Dicke model of 5 qubits with a diamagnetic term

N = 5 qubits with Pauli matrices X, Y, Z couple to an untruncated mode through q = a + a† and y = ΣXᵢ/√N. In units of a's quantum,
H = a†a + 2ΣZᵢ + 0.1q² + 0.3qy.
Enclose the ground energy E over all spin sectors, and ⟨q²⟩.

Bounds and percentage ranges are rounded outwards (lower ends down, upper ends up), and product states' energies are rounded up. Gaps and percentage errors come from the printed numbers.

With |A|² = A†A, a†a = |a − a†|²/4 + q²/4 − 1/2, so the commuting coordinates x = (q, y) have the potential xᵀKx/4, with K = [1.4, 0.6; 0.6, 0]. The qubits' splitting is Δ = 4. If their total spin were an oscillator (Holstein–Primakoff), the squared frequencies would be the eigenvalues of diag(1, 4)(K + diag(0, 4)), so z² − 17.4z + 20.96 = 0 and z ≈ 1.30, 16.1. The unrounded roots estimate E as (Σ√z − 5)/2 − 10 ≈ −9.923354. A product state with ⟨X⟩ = 0, and each mode in its best Gaussian state, gives E ≤ −9.908392. Ritz's method on 486 permutation-symmetric states about it gives E ≤ −9.923324, a gain of C ≈ 0.0149.

From below, subtract |A|²/4 for one operator A on each mode and each qubit, as if the ground state were a Gaussian in x.
For a: A = (a − a†) + 1.159q + 0.116y. Its commutator leaves (1.159 − 1)/2 = 0.0795.
For a qubit: A = −icY + 2.002(X − y/√5) + (0.232q + 1.998y)/√5. Its own X has the weight 2.002 + (1.998 − 2.002)/5 = 2.0012, so c = 4/2.0012 ≈ 1.9988007 makes the commutator supply 2Z. In the sum over the group, Σ(X − y/√N)² = N − y² and its cross terms cancel, so the group costs 5(c² + 2.002²)/4 ≤ 10.004011.
Let W's rows be the linear forms in x that end each A. What is left of K is
K + diag(0, 2.002²) − WᵀW = [0.002895, 0.00202; 0.00202, 0.002544].
That is positive semidefinite, with the nonzero pivots 0.0029, 0.0011, so E ≥ 0.0795 − 10.004011 = −9.924511.

With more digits, and with parts of W left out:
restriction | lower bound | gap/C | time
no x in the mode's A (adiabatic) | −10.501 | 39 | 20 ms
W diagonal | −10.208 | 19 | 20 ms
no q in the qubits' A | −9.974 | 3.4 | 20 ms
no y in the mode's A | −9.9278 | 0.30 | 20 ms
no restriction | −9.923339 | 0.0010 | 20 ms
The oscillator estimate is too low by 0.10% to 0.21% of C.

Re-optimized squares give H + 0.01q² ≥ −9.914683 and H − 0.01q² ≥ −9.932128. Subtracting E ≤ −9.923324 and dividing shows 0.8641 ≤ ⟨q²⟩ ≤ 0.8804 in the ground state, where a's vacuum has 1.

With one thing changed, and C taken afresh in each row:
change | product state's energy (⟨X⟩ = 0) | oscillator estimate | E | gap/C
mode–qubit couplings × 0.25 | −9.9083920 | −9.9093103 | [−9.9093109, −9.9093101] | 8.7e-4
× 0.5 | −9.9083920 | −9.9120783 | [−9.9120777, −9.9120765] | 3.3e-4
× 0.75 | −9.9083920 | −9.9167362 | [−9.9167318, −9.9167271] | 5.6e-4
× 1.5 | −9.908392 | −9.942930 | [−9.942844, −9.942764] | 0.0023
× 2 | −9.90839 | −9.97223 | [−9.97192, −9.97161] | 0.0049
each N × 4 | −39.9083920 | −39.9233540 | [−39.9233505, −39.9233465] | 2.7e-4
each N × 20 | −199.9083920 | −199.9233540 | [−199.9233566, −199.9233525] | 2.7e-4